N-representability conditions along a potential curve: starting from 5 electrons in 5 orbitals of the radical [CH]=C[SiH3] with its Si–H8 bond stretched to 1.70 Å

We compare three geometries.
A. The radical C₂H₅Si (SMILES [CH]=C[SiH3], with its heavy atoms numbered from the left), with its Si–H8 bond stretched from 1.46 to 1.70 Å. Bond lengths in Å: C2–Si 1.93.
B. The radical C₂H₅Si, with its Si–H8 bond stretched from 1.46 to 2.35 Å. Bond lengths in Å: C2–Si 1.93.
C. The radical C₂H₅Si, with its Si–H8 bond stretched from 1.46 to 3.40 Å. Bond lengths in Å: C2–Si 1.93.

We keep 5 electrons in 5 atom-centred combinations of ROHF/cc-pVDZ orbitals of the doublet, and freeze the other 26. They are 1 = sp(C2→Si), 2 = sp(Si→C2), 3 = sp(Si→H8), 4 = s(H8), 5 = sp(C1).

H = Σ h_pq E_pq + ½ Σ (pq|rs)(E_pq E_rs − δ_qr E_ps), where E_pq = a_p†a_q + b_p†b_q, and a and b annihilate up and down electrons. Our bounds are for this finite model, defined by these rounded integrals, with h_pq = h_qp, (pq|rs) = (qp|rs) = (rs|pq) and all others zero. Repulsion integrals under 3 were replaced by their mean field. All energies are in millihartree. H leaves out the nuclear repulsion and the frozen electrons' energy, which change with the geometry, so only the gaps can be compared between geometries. Each integral is given at A/B/C.
h11 = −1757/−1712/−1664, h22 = −1447/−1387/−1326, h33 = −1439/−1344/−1219, h44 = −1443/−1257/−1051, h55 = −1227/−1216/−1201, h12 = −333/−339/−335, h13 = −9/6/14, h14 = −1/2/5, h15 = 117/116/117, h23 = −131/−99/−75, h24 = −17/−5/−2, h25 = 4/4/3, h34 = −239/−99/−22, h35 = −11/−11/−13, h45 = 8/6/4
(11|11) = 765/763/762, (11|22) = 388/389/390, (11|33) = 275/267/265, (11|44) = 203/172/138, (11|55) = 292/292/292, (22|22) = 452/457/461, (22|33) = 376/359/346, (22|44) = 261/210/158, (22|55) = 190/191/191, (33|33) = 465/428/383, (33|44) = 362/283/198, (33|55) = 157/156/159, (44|44) = 725/630/553, (44|55) = 128/116/100, (55|55) = 594/596/597
(12|12) = 18/18/18, (13|13) = 3/3/3, (15|15) = 3/3/3, (23|23) = 41/35/33, (24|24) = 3/0/0, (34|34) = 13/9/6
(11|12) = 20/20/19, (11|13) = −19/−18/−14, (11|14) = 0/−4/−6, (11|15) = 4/4/4, (11|23) = 24/14/6, (11|24) = 3/0/0, (11|34) = −9/−12/−15, (22|12) = 33/34/34, (22|13) = −3/−4/−4, (22|23) = 24/18/13, (22|24) = 3/0/0, (22|34) = −5/−12/−15, (33|12) = 3/3/4, (33|13) = 3/3/0, (33|23) = 23/22/18, (33|24) = −3/0/0, (33|34) = 19/5/−4, (44|12) = −3/0/0, (44|23) = 18/13/7, (44|24) = −11/−4/0, (44|34) = 14/0/−6, (55|12) = 3/3/0, (55|13) = −7/−7/−6, (55|23) = 5/0/0, (55|24) = 3/0/0, (55|34) = −5/−6/−7
(12|23) = 6/4/0, (13|23) = −5/−4/0, (23|24) = −3/−4/−4, (23|34) = 4/0/0

We want one set of conditions that bounds the energy E of the lowest doublet well at all three geometries. Which are needed where? The variational 2-RDM (two-electron reduced density matrix) lower bound, or bootstrap, is a semidefinite program. Its unknowns are the one- and two-body moments (expectation values), and it minimizes ⟨H⟩ under conditions that the true state meets. The moments that it finds, the minimizer, need not be those of any state. They can be taken real, and averaged over spin rotations. For an open shell, averaging over rotations makes the program smaller but the bound weaker. We start with the sum rules ⟨N⟩ = 5, ⟨E_pq N⟩ = 5⟨E_pq⟩ and ⟨S²⟩ = ¾, and with ⟨O†O⟩ ≥ 0 for every O that removes two electrons (the P condition), adds two (Q) or moves one (G). At each step we try further conditions, going on to larger ones, up to a limit, if none gains much. We shortlist them by their results, and from that list keep the cheapest that lowers the largest gap at least two thirds as much as the best.

For orbital 1, say, α1 = a1†a1, β1 = b1†b1, α1′ = 1 − α1, n1 = E11, q1 = n1 − 1, and S1 is its spin. Numbers are computed in floating point unless they are called proved. Proved bounds are rounded outwards. Unproved energies and gains can be off by 1 in their last digit, as we round them so that they add up. Working uses the printed numbers, an expectation value given without working uses the unrounded moments, and a 0 may be a small number rounded.

The upper bounds come from trial states. Their main configurations are given as the number of electrons in each orbital, with their weights rounded down.
At A, the lowest doublet eigenvector is at −5619.342, with 11111 31.0%, 20111 20.3%, 11021 13.1%, 20021 8.2%, 11201 7.0%, 02111 5.6%.
At B, the lowest doublet eigenvector is at −5199.800, with 11111 35.9%, 20111 22.6%, 11021 11.2%, 02111 6.8%, 20021 6.5%, 11201 4.3%.
At C, the lowest doublet eigenvector is at −4837.961, with 11111 42.6%, 20111 25.9%, 02111 8.3%, 11021 7.1%, 20021 3.8%, 10112 1.7%.

Step 1. P, Q and G leave gaps of 1.571, 2.167 and 3.201.

We look at A. We show a few of the moments, rounded, in units of 10⁻⁴. We mostly pick ones that differ a lot from the trial state's, or that a test below depends on.
moment | meaning | trial state | minimizer
S1·S2 | spin correlation of sp(C2→Si) and sp(Si→C2) | −3815 | −3831
S1·S5 | spin correlation of sp(C2→Si) and sp(C1) | −376 | −506
S2·S3 | spin correlation of sp(Si→C2) and sp(Si→H8) | 40 | 100
S2·S4 | spin correlation of sp(Si→C2) and s(H8) | −57 | −106
S4·S5 | spin correlation of s(H8) and sp(C1) | 21 | 116
E51 | an electron from sp(C2→Si) to sp(C1) | −2347 | −2424
E32² | a pair from sp(Si→C2) to sp(Si→H8) | −7 | −101
Against the trial state, the minimizer changes the terms of H that move no electrons by −1.61. Among the others, it saves most on moving an electron from sp(C2→Si) to sp(C1) (−1.87).

To find the numbered tests, we scan thousands of simple inequalities at the minimizer, and pick a few that it breaks, favouring short ones with a large estimated gain.

(1) X = α1 + α2 + α5 − 1 takes integer values, so X(X − 1) ≥ 0.
⟨½X(X − 1)⟩ = ⟨1 − α1 − α2 − α5 + α1α2 + α1α5 + α2α5⟩ = 10000 − 6179 − 3690 − 5121 + 92 + 2916 + 1960 = −22, which is impossible. The trial state gives 12.9. Mixing in 22/34.9 ≈ 63% of the trial state would repair it, so alone it can close at most that much of the gap.

We look at B.
moment | meaning | trial state | minimizer
q4q5 | excess electrons in s(H8) times excess electrons in sp(C1) | −10 | −54
S1·S5 | spin correlation of sp(C2→Si) and sp(C1) | −382 | −555
S4·S5 | spin correlation of s(H8) and sp(C1) | 74 | 244
E51 | an electron from sp(C2→Si) to sp(C1) | −2332 | −2444
E53 | an electron from sp(Si→H8) to sp(C1) | 496 | 694
Against the trial state, the minimizer changes the terms of H that move no electrons by −2.09. Among the others, it saves most on moving an electron from sp(C2→Si) to sp(C1) (−2.67).

(2) X = α3 + α4 + β5 − 1 takes integer values, so X(X − 1) ≥ 0.
⟨½X(X − 1)⟩ = ⟨1 − α3 − α4 − β5 + α3α4 + α3β5 + α4β5⟩ = 10000 − 4386 − 5641 − 5099 + 57 + 2270 + 2775 = −24, which is impossible. The trial state gives 20.8. So alone it can close at most 24/44.8 ≈ 54% of the gap.

We look at C.
moment | meaning | trial state | minimizer
S1·S5 | spin correlation of sp(C2→Si) and sp(C1) | −404 | −583
S3·S5 | spin correlation of sp(Si→H8) and sp(C1) | −455 | −685
S4·S5 | spin correlation of s(H8) and sp(C1) | 450 | 835
E51 | an electron from sp(C2→Si) to sp(C1) | −2395 | −2534
E43E53 | electrons from sp(Si→H8) to s(H8) and from sp(Si→H8) to sp(C1) | 263 | 448
Against the trial state, the minimizer changes the terms of H that move no electrons by −2.26. Among the others, it saves most on moving an electron from sp(C2→Si) to sp(C1) (−3.32).

(3) X = α1 + α2 + β3 + β4 + α5 − 2 takes integer values, so X(X − 1) ≥ 0.
⟨½X(X − 1)⟩ = ⟨3 − 2 α1 − 2 α2 − 2 β3 − 2 β4 − 2 α5 + α1α2 + α1β3 + α1β4 + α1α5 + α2β3 + α2β4 + α2α5 + β3β4 + β3α5 + β4α5⟩ = 30000 − 2(6020) − 2(3880) − 2(4470) − 2(5516) − 2(5112) + 133 + 2752 + 3276 + 2799 + 1617 + 2224 + 2036 + 91 + 2514 + 2515 = −39, which is impossible. The trial state gives 70. So alone it can close at most 39/109 ≈ 36% of the gap.

Erdahl's T2 condition is ⟨O†O + OO†⟩ ≥ 0 for any sum O of products of a creator followed by two annihilators. The three-body terms cancel.
(4) This tests the amplitude for moving two electrons from sp(Si→H8) to s(H8) and sp(C1) with the T2 operators u = a5†a3a4, v = b3†a4b4 and w = b5†a3b4, writing (u,v) for ⟨u†v + vu†⟩.
(u,u) = ⟨α3α4α5′ + α3′α4′α5⟩ = ⟨α5 + α3α4 − α3α5 − α4α5⟩ = 5112 + 91 − 2058 − 3071 = 74
(v,v) = ⟨β3′α4β4 + β3α4′β4′⟩ = ⟨β3 − β3α4 − β3β4 + α4β4⟩ = 4470 − 4075 − 91 + 1360 = 1664
(w,w) = ⟨α3β4β5′ + α3′β4′β5⟩ = ⟨β5 + α3β4 − α3β5 − β4β5⟩ = 5112 + 4075 − 2514 − 3071 = 3602
(u,v) = ⟨−a5†b4†b3a3⟩ = −224
(u,w) = ⟨a4†b5†b4a5⟩ = −557
(v,w) = ⟨−a4†b5†b3a3⟩ = −224
For O = 7u + v + w, (O,O) = 49(74) + 1664 + 3602 + 14(−224) + 14(−557) + 2(−224) = −2490, which is impossible. The trial state gives 3605. So alone it can close at most 2490/6095 ≈ 41% of the gap.

T1 is like T2, but for products of three annihilators. T2′ extends T2 by letting each of its two squares add its own single annihilators, on any of the same orbitals, to O. Braces limit O to some orbitals. Three sets in braces give the orbitals for each of O's three factors. Doublet or quartet limits O to that spin.
A condition's cost is its number of Lagrange multipliers: one for an equation or inequality, and r(r + 1)/2 for each spin block with r rows, which makes 1000 for P, Q and G. Its gain is the rise in the bound when we add it and solve again.
To search for good orbitals for a type of condition, we estimate the gains of many choices at one geometry, solve with up to three of the most promising, and list the best at that geometry. Other candidates may just take the orbitals of a numbered test. In all we solve with 16 conditions, and list 11.
condition | cost | gain at A | gain at B | gain at C | largest gap
(1) alone | 1 | 0.069 | 0.191 | 0.285 | 2.916
(2) alone | 1 | 0.041 | 0.074 | 0.000 | 3.201
(3) alone | 1 | 0.072 | 0.167 | 0.039 | 3.162
(4) alone | 1 | 0.000 | 0.000 | 0.068 | 3.133
T1 on {1,2} | 3 | 0.000 | 0.000 | 0.000 | 3.201
(4) with any coefficients | 6 | 0.014 | 0.044 | 0.071 | 3.130
(1) for every choice of orbitals | 10 | 0.069 | 0.191 | 0.285 | 2.916
(2) for every choice of orbitals | 30 | 0.041 | 0.074 | 0.000 | 3.201
T1 on {5}{1,3}{2,4,5} | 65 | 0.322 | 0.674 | 0.903 | 2.298
quartet T2 on {1,2,4,5}†{1,5}{2,5} | 78 | 0.132 | 0.315 | 0.490 | 2.711
T2′ on {3,4,5}†{3}{4} | 84 | 0.099 | 0.271 | 0.333 | 2.868
We keep T1 on {5}{1,3}{2,4,5}, and the gaps become 1.249, 1.493 and 2.298.

Step 2. The largest gap is at C.
moment | meaning | trial state | minimizer
S2·S3 | spin correlation of sp(Si→C2) and sp(Si→H8) | 45 | 149
S3·S5 | spin correlation of sp(Si→H8) and sp(C1) | −455 | −599
S4·S5 | spin correlation of s(H8) and sp(C1) | 450 | 579
E32 | an electron from sp(Si→C2) to sp(Si→H8) | 1253 | 1295
E51 | an electron from sp(C2→Si) to sp(C1) | −2395 | −2478

We can ask that a few orbitals have a positive reduced density matrix, with only the electron numbers and spins that the other orbitals can complete. Its higher moments are new unknowns, shared with any other condition on those orbitals.
We solve with 18 conditions, and list 7.
condition | cost | gain at A | gain at B | gain at C | largest gap
density matrix of {1,2} | 15 | 0.000 | 0.000 | 0.000 | 2.298
T1 on {2,3,4} | 37 | 0.034 | 0.032 | 0.054 | 2.244
T1 on {5}{1,2,5}{1,3,5} | 61 | 0.199 | 0.237 | 0.359 | 1.939
quartet T2 on {1,2,3,4}†{2,4}{3,4} | 78 | 0.032 | 0.023 | 0.000 | 2.298
T2′ on {1,2} | 81 | 0.000 | 0.000 | 0.000 | 2.298
quartet T2 on {1,2,3,4,5}†{2,4}{3,4} | 120 | 0.042 | 0.037 | 0.006 | 2.292
T1 on {1,2,3,5} | 220 | 0.423 | 0.479 | 0.722 | 1.576
We keep T1 on {1,2,3,5}, and the gaps become 0.826, 1.014 and 1.576.

Step 3. The largest gap is at C.
moment | meaning | trial state | minimizer
S2·S3 | spin correlation of sp(Si→C2) and sp(Si→H8) | 45 | 111
S3·S5 | spin correlation of sp(Si→H8) and sp(C1) | −455 | −592
S4·S5 | spin correlation of s(H8) and sp(C1) | 450 | 573
E32 | an electron from sp(Si→C2) to sp(Si→H8) | 1253 | 1285
E51 | an electron from sp(C2→Si) to sp(C1) | −2395 | −2450

We solve with 21 conditions, and list 9.
condition | cost | gain at A | gain at B | gain at C | largest gap
T1 on {3,4,5} | 37 | 0.001 | 0.000 | 0.018 | 1.558
density matrix of {3,4,5} | 103 | 0.021 | 0.091 | 0.302 | 1.274
T1 on {3}{1,3,4,5}{2,3,4,5} | 192 | 0.226 | 0.191 | 0.282 | 1.294
T2′ on {2,3,4,5}†{4}{3,4} | 220 | 0.007 | 0.011 | 0.019 | 1.557
T1 on {2,3,4,5} | 220 | 0.152 | 0.114 | 0.164 | 1.412
T2′ on {1,3,4,5}†{4}{4,5} | 220 | 0.000 | 0.003 | 0.030 | 1.546
T2′ on {3,4}†{2,3}{2,4} | 231 | 0.016 | 0.004 | 0.000 | 1.576
quartet T2 on {1,2,3,4,5}†{1,3,5}{2,3,5} | 465 | 0.116 | 0.172 | 0.207 | 1.369
T1 on {1,2,5}{2,3,5}{1,2,4,5} | 551 | 0.379 | 0.421 | 0.777 | 0.799
We keep T1 on {1,2,5}{2,3,5}{1,2,4,5}, and the gaps become 0.447, 0.593 and 0.799.

Step 4. The largest gap is at C.
moment | meaning | trial state | minimizer
S1·S4 | spin correlation of sp(C2→Si) and s(H8) | 39 | 67
S2·S3 | spin correlation of sp(Si→C2) and sp(Si→H8) | 45 | 85
S2·S4 | spin correlation of sp(Si→C2) and s(H8) | −95 | −132
E32 | an electron from sp(Si→C2) to sp(Si→H8) | 1253 | 1277
E51 | an electron from sp(C2→Si) to sp(C1) | −2395 | −2429

We solve with 14 conditions, and list 7.
condition | cost | gain at A | gain at B | gain at C | largest gap
density matrix of {3,4,5} | 103 | 0.005 | 0.018 | 0.029 | 0.770
T1 on {1,2,3,4} | 220 | 0.087 | 0.070 | 0.027 | 0.772
T1 on {2,3,4,5} | 220 | 0.044 | 0.074 | 0.071 | 0.728
T2 on {2,3,4}†{3,4,5}{3,4,5} | 423 | 0.000 | 0.000 | 0.003 | 0.796
density matrix of {1,2,3,5} | 750 | 0.313 | 0.417 | 0.526 | 0.273
all of T1 | 875 | 0.231 | 0.279 | 0.341 | 0.458
T2′ on {1,2,3,4,5}†{3,4}{2,3,4} | 1395 | 0.083 | 0.074 | 0.025 | 0.774
We keep the density matrix of {1,2,3,5}, and the gaps become 0.134, 0.176 and 0.273.

The non-parallelity error, the largest gap less the smallest, has gone from 1.630 to 0.139. For comparison, P, Q and G would leave 0.216, 0.314 and 0.458 with all of T1 at a cost of 875, or 0.016, 0.037 and 0.077 with all of T2′ at a cost of 10455.

For the member of the multiplet with Sz = S, which S₊ annihilates, instead of the average over rotations, P, Q and G alone would cost 2795 and leave an energy gap of 0.504 at A, 0.666 at B and 1.224 at C.

For the conditions that we kept, the Lagrange multipliers write H as a constant plus terms with nonnegative expectation values (a sum-of-squares certificate, too long to print). Rounding them and the trial states, checking in exact arithmetic and rounding the result outwards proves −5619.477 ≤ E(A) ≤ −5619.342, −5199.977 ≤ E(B) ≤ −5199.800 and −4838.234 ≤ E(C) ≤ −4837.961.
Evaluating the certificate in the trial state shows where the remaining gap at C is, rounded so as to add up: 0.009 in P, 0.028 in Q, 0.088 in G, 0.121 in T1 on {1,2,5}{2,3,5}{1,2,4,5} and 0.027 in the density matrix of {1,2,3,5}. The other conditions have under 0.001 each.